The Neumann gap of a polyomino of 13 squares

· · · A · ·
· · · B C D
· · · E F ·
· G H I · ·
J K · L M ·

With ∂ψ/∂n = 0 on the boundary of these 13 unit squares, the continuum −∇² has λ₁ = 0. Bound λ₂. How good are the upper bounds from its area and moments?

Bounds are rounded outwards (lower ones down, upper ones up). Widths and ratios come from the printed bounds.

Let m be the mean of ψ on a square. Over adjacent pairs, Σ(m − m′)² ≤ ∫|∇ψ|², and the variance within the squares is at most ∫|∇ψ|²/π². Adding the variances between and within them gives 1/λ₂ ≤ 1/a + 1/π², where a is the gap of the squares' graph Laplacian.

Dropping CF leaves a tree. Join every pair of squares by its path. By Cauchy–Schwarz, 13/a is at most the largest total length of the paths through one link.

link | smaller side | sizes | each side's summed distances to it | total length
EI | ABCDEF | 6, 7 | 9, 13 | 6×7 + 7×9 + 6×13 = 183
HI | GHJK | 4, 9 | 6, 18 | 4×9 + 9×6 + 4×18 = 162
BE | ABCD | 4, 9 | 4, 21 | 4×9 + 9×4 + 4×21 = 156
GH | GJK | 3, 10 | 3, 27 | 3×10 + 10×3 + 3×27 = 141
GK | JK | 2, 11 | 1, 37 | 2×11 + 11×1 + 2×37 = 107
BC | CD | 2, 11 | 1, 31 | 2×11 + 11×1 + 2×31 = 95
IL | LM | 2, 11 | 1, 25 | 2×11 + 11×1 + 2×25 = 83
JK | J | 1, 12 | 0, 48 | 12 + 48 = 60
CD | D | 1, 12 | 0, 42 | 12 + 42 = 54
LM | M | 1, 12 | 0, 36 | 12 + 36 = 48
AB | A | 1, 12 | 0, 33 | 12 + 33 = 45
EF | F | 1, 12 | 0, 28 | 12 + 28 = 40

So a ≥ 13/183 and λ₂ ≥ 0.0705. The full Laplacian has the diagonal (1, 3, 3, 1, 3, 2, 2, 2, 3, 1, 2, 2, 1). With 0.116 taken off it, the pivots are 0.884, 1.75, 2.31, 0.452, 2.04, −0.040, 1.88, 1.35, 14.8, 0.884, 0.0034, 1.61, 0.263. Only F's is negative, so a > 0.116 and λ₂ ≥ 0.114. From above, try a bilinear ψ with these corner values:

  ·   ·   · −13 −13   ·   ·
  ·   ·   · −12 −12 −12 −13
  ·   ·   ·  −9  −9 −11 −13
  ·  14  11   1  −5  −9   ·
 19  17  13   4   2   3   ·
 19  18  17   3   3   3   ·

Summed from A to M, ∫|∇ψ|² = (6 + 54 + 34 + 16 + 384 + 112 + 112 + 580 + 262 + 16 + 84 + 10 + 4)/6 = 279, ∫ψ² = (5628 + 3996 + 4372 + 5410 + 1272 + 2656 + 6862 + 2182 + 136 + 11998 + 9546 + 328 + 274)/36 = 4555/3 and ∫ψ = 3/2. Without its mean, ψ gives λ₂ ≤ 0.184. On triangles of diameter h, Crouzeix–Raviart elements with Liu's correction, and conforming linear ones, give these lower and upper bounds:

h | edges | lower | upper | width/upper | time
1 | 91 | 0.136 | 0.186 | 27% | 8 ms
1/2 | 338 | 0.147 | 0.168 | 13% | 20 ms
1/4 | 1300 | 0.1527 | 0.1605 | 4.9% | 30 ms
1/8 | 5096 | 0.1549 | 0.1581 | 2.0% | 0.2 s (also bounding λ₃ to λ₆)

From the picture's lower left corner, the centroid is (85/26, 53/26), the variances of x and y are 3961/2028 and 3793/2028, and their covariance is 164/169. So x + y, less its mean, gives λ₂ ≤ 0.347, which is 2.2 times the table's 0.1581. The disc of equal area (Szegő–Weinberger) gives 1.8412²π/13 ≤ 0.820, or 5.2 times.